A particle in a wavy disc with the harmonics 2 and 5

A hard wall follows (1.5ρ cos t, ρ sin t), with ρ = 1 − 0.1 cos 2t + 0.1 cos 5t. Bound the lowest eigenvalue λ of the continuum −∇² inside.

Bounds, including those on the sums u and v, are rounded outwards (lower ones down, upper ones up). Percentages come from the printed bounds.

The area is 1.515π, so Faber–Krahn gives λ ≥ 3.817. In polar coordinates, these two sums solve −∇²ψ = k²ψ exactly, for k = 1.97 and 2.08:

u = J₀(1.97r) + 0.02 J₁(1.97r) cos θ + 0.32 J₂(1.97r) cos 2θ − 0.4 J₃(1.97r) cos 3θ − 0.12 J₄(1.97r) cos 4θ + 5.4 J₅(1.97r) cos 5θ − 3.5 J₆(1.97r) cos 6θ + 46 J₇(1.97r) cos 7θ
v = J₀(2.08r) + 0.04 J₁(2.08r) cos θ + 0.22 J₂(2.08r) cos 2θ − 0.3 J₃(2.08r) cos 3θ − 0.06 J₄(2.08r) cos 4θ + 4.2 J₅(2.08r) cos 5θ − 0.31 J₆(2.08r) cos 6θ + 21 J₇(2.08r) cos 7θ

Along the part of the wall that symmetry doesn't repeat, with each term rounded to four decimals and left out if that gives zero:

t | r, θ | u on the wall | v on the wall
0° | 1.500, 0.0° | −0.2444 + 0.0071 + 0.1552 − 0.1204 − 0.0151 + 0.2180 − 0.0368 + 0.1063 = 0.0699 | −0.2980 + 0.0117 + 0.1069 − 0.0989 − 0.0089 + 0.2128 − 0.0043 + 0.0687 = −0.0100
15° | 1.382, 10.1° | −0.1527 + 0.0086 + 0.1416 − 0.0892 − 0.0089 + 0.0974 − 0.0116 + 0.0205 = 0.0057 | −0.2150 + 0.0151 + 0.0995 − 0.0742 − 0.0053 + 0.0958 − 0.0014 + 0.0133 = −0.0722
30° | 1.202, 21.1° | 0.0195 + 0.0098 + 0.1011 − 0.0347 − 0.0007 − 0.0217 + 0.0065 − 0.0210 = 0.0588 | −0.0483 + 0.0186 + 0.0728 − 0.0293 − 0.0004 − 0.0215 + 0.0008 − 0.0137 = −0.0210
45° | 1.185, 33.7° | 0.0375 + 0.0089 + 0.0517 + 0.0143 + 0.0049 − 0.0757 + 0.0093 − 0.0127 = 0.0382 | −0.0303 + 0.0168 + 0.0373 + 0.0121 + 0.0030 − 0.0752 + 0.0011 − 0.0083 = −0.0435
60° | 1.260, 49.1° | −0.0397 + 0.0066 − 0.0203 + 0.0718 + 0.0083 − 0.0423 − 0.0059 + 0.0327 = 0.0112 | −0.1067 + 0.0122 − 0.0145 + 0.0604 + 0.0050 − 0.0418 − 0.0007 + 0.0214 = −0.0647
75° | 1.232, 68.1° | −0.0112 + 0.0038 − 0.1005 + 0.0740 − 0.0003 + 0.0869 − 0.0083 − 0.0132 = 0.0312 | −0.0787 + 0.0072 − 0.0722 + 0.0624 − 0.0002 + 0.0861 − 0.0010 − 0.0086 = −0.0050
90° | 1.100, 90.0° | 0.1288 − 0.1243 − 0.0054 + 0.0066 = 0.0057 | 0.0620 − 0.0906 − 0.0033 + 0.0008 = −0.0311
105° | 1.031, 111.9° | 0.2064 − 0.0043 − 0.0831 − 0.0488 − 0.0002 − 0.0384 − 0.0030 + 0.0040 = 0.0326 | 0.1419 − 0.0084 − 0.0609 − 0.0417 − 0.0001 − 0.0384 − 0.0004 + 0.0026 = −0.0054
120° | 1.146, 130.9° | 0.0790 − 0.0072 − 0.0186 − 0.0580 + 0.0060 + 0.0275 − 0.0035 − 0.0174 = 0.0078 | 0.0114 − 0.0137 − 0.0135 − 0.0492 + 0.0036 + 0.0274 − 0.0004 − 0.0114 = −0.0458
135° | 1.365, 146.3° | −0.1375 − 0.0074 + 0.0577 − 0.0194 + 0.0079 + 0.1423 + 0.0204 + 0.0324 = 0.0964 | −0.2008 − 0.0132 + 0.0406 − 0.0161 + 0.0047 + 0.1401 + 0.0024 + 0.0210 = −0.0213
150° | 1.443, 158.9° | −0.2021 − 0.0074 + 0.1140 + 0.0507 − 0.0014 + 0.0486 + 0.0177 + 0.0697 = 0.0898 | −0.2605 − 0.0126 + 0.0793 + 0.0419 − 0.0008 + 0.0476 + 0.0021 + 0.0452 = −0.0578
165° | 1.306, 169.9° | −0.0842 − 0.0094 + 0.1368 + 0.0795 − 0.0074 − 0.0759 − 0.0085 − 0.0141 = 0.0168 | −0.1499 − 0.0172 + 0.0972 + 0.0666 − 0.0044 − 0.0750 − 0.0010 − 0.0092 = −0.0929
180° | 1.200, 180.0° | 0.0214 − 0.0106 + 0.1360 + 0.0766 − 0.0073 − 0.0819 − 0.0108 − 0.0247 = 0.0987 | −0.0464 − 0.0199 + 0.0980 + 0.0648 − 0.0044 − 0.0813 − 0.0013 − 0.0161 = −0.0066

A fine grid with a bound on the second derivative proves u ≥ 0.0024 and v ≤ −0.0045 on the whole wall. As v(0) = 1, a nodal domain of v lies inside, so λ ≤ 2.08² = 4.3264. If u were negative somewhere inside, that nodal domain would have the level 1.97², and so by Faber–Krahn an area of at least 1.490π. For r ≤ 0.2, |Jₘ(x)| ≤ (x/2)ᵐ/m! gives u ≥ J₀(0.394) − 0.011 > 0. The remaining area 1.475π is too small. So u is positive, and by Barta λ ≥ 1.97² = 3.8809. Linear programs for the coefficients, which must leave a margin for the gaps in the grid, give:

highest order | lower | upper | gap/upper | time
0 | 2.57 | 5.46 | 53% | 0.1 s
1 | 2.66 | 5.08 | 48% | 0.2 s
2 | 3.24 | 4.81 | 33% | 0.2 s
4 | 3.35 | 4.64 | 28% | 0.4 s
7 | 3.91 | 4.29 | 8.9% | 0.5 s
11 | 3.98 | 4.20 | 5.2% | 0.9 s
17 | 4.051 | 4.140 | 2.1% | 1.3 s

The best lower bound, 4.051, beats Faber–Krahn by 6.1%.